The Neumann gap of a polyomino of 19 squares

· · · · A · ·
· B C D E F ·
· G H I J K ·
L M N O P Q R
S · · · · · ·

With ∂ψ/∂n = 0 on the boundary of these 19 unit squares, the continuum −∇² has λ₁ = 0. Bound λ₂. Where does the comparison with a graph lose?

Bounds are rounded outwards (lower ones down, upper ones up). Widths come from the printed bounds.

Let m be the mean of ψ on a square. Over adjacent pairs, Σ(m − m′)² ≤ ∫|∇ψ|², and the variance within the squares is at most ∫|∇ψ|²/π². Adding the variances between and within them gives 1/λ₂ ≤ 1/a + 1/π², where a is the gap of the squares' graph Laplacian.

Dropping BG, CH, EJ, FK, MN, NO, OP and PQ leaves a tree. Join every pair of squares by its path. By Cauchy–Schwarz, 19/a is at most the largest total length of the paths through one link.

link | smaller side | sizes | each side's summed distances to it | total length
HI | GHLMNS | 6, 13 | 11, 27 | 6×13 + 13×11 + 6×27 = 383
DI | ABCDEF | 6, 13 | 8, 30 | 6×13 + 13×8 + 6×30 = 362
IJ | JKPQR | 5, 14 | 7, 32 | 5×14 + 14×7 + 5×32 = 328
GH | GLMS | 4, 15 | 6, 41 | 4×15 + 15×6 + 4×41 = 314
GM | LMS | 3, 16 | 3, 56 | 3×16 + 16×3 + 3×56 = 264
JK | KQR | 3, 16 | 3, 47 | 3×16 + 16×3 + 3×47 = 237
DE | AEF | 3, 16 | 2, 46 | 3×16 + 16×2 + 3×46 = 218
LM | LS | 2, 17 | 1, 72 | 2×17 + 17×1 + 2×72 = 195
KQ | QR | 2, 17 | 1, 63 | 2×17 + 17×1 + 2×63 = 177
CD | BC | 2, 17 | 1, 48 | 2×17 + 17×1 + 2×48 = 147
LS | S | 1, 18 | 0, 89 | 18 + 89 = 107
QR | R | 1, 18 | 0, 80 | 18 + 80 = 98
BC | B | 1, 18 | 0, 65 | 18 + 65 = 83
AE | A | 1, 18 | 0, 63 | 18 + 63 = 81
EF | F | 1, 18 | 0, 63 | 18 + 63 = 81
JP | P | 1, 18 | 0, 52 | 18 + 52 = 70
HN | N | 1, 18 | 0, 50 | 18 + 50 = 68
IO | O | 1, 18 | 0, 43 | 18 + 43 = 61

So a ≥ 19/383 and λ₂ ≥ 0.0493. The full Laplacian has the diagonal (1, 2, 3, 3, 4, 2, 3, 4, 4, 4, 3, 2, 3, 3, 3, 3, 3, 1, 1). With 0.198 taken off it, the pivots are 0.802, 1.80, 2.25, 2.36, 2.13, 1.33, 2.08, 2.43, 2.53, 2.42, 1.14, 1.80, 1.45, 0.681, −2.24, 5.32, 2.71, 0.433, 0.0022. Only O's is negative, so a > 0.198 and λ₂ ≥ 0.194. From above, try a bilinear ψ with these corner values:

  ·   ·   ·   · −10  −9   ·   ·
  ·   8   6   1  −7 −10 −12   ·
  ·   9   7   1  −5 −10 −12   ·
 21  15   9   2  −5 −10 −14 −16
 22  20  10   3  −5 −11 −15 −16
 24  24   ·   ·   ·   ·   ·   ·

Summed from A to S, ∫|∇ψ|² = (28 + 30 + 184 + 304 + 106 + 24 + 208 + 268 + 256 + 150 + 64 + 166 + 454 + 300 + 340 + 184 + 102 + 16 + 64)/6 = 1624/3, ∫ψ² = (2926 + 2040 + 598 + 376 + 2356 + 4368 + 3700 + 946 + 238 + 2100 + 4792 + 13768 + 6784 + 1446 + 226 + 2254 + 5676 + 8380 + 18256)/36 = 40615/18 and ∫ψ = −1/2. Without its mean, ψ gives λ₂ ≤ 0.240. On triangles of diameter h, Crouzeix–Raviart elements with Liu's correction, and conforming linear ones, give these lower and upper bounds:

h | edges | lower | upper | width/upper | time
1 | 126 | 0.211 | 0.240 | 12% | 7 ms
1/2 | 480 | 0.219 | 0.231 | 5.2% | 10 ms
1/4 | 1872 | 0.2229 | 0.2270 | 1.8% | 30 ms
1/8 | 7392 | 0.2240 | 0.2257 | 0.75% | 0.3 s (also bounding λ₃ to λ₆)

Test each step on an accurate normalized trial state, of energy 0.2249 (uncertified). Its Σ(m − m′)² is 0.2007, which is 89% of that energy. Its means carry 98.2% of the norm, and their Rayleigh quotient on the graph is 0.204, against a ≈ 0.199. The largest jumps in m are 0.16 at MN, 0.15 at NO, 0.15 at LM and 0.13 at HI.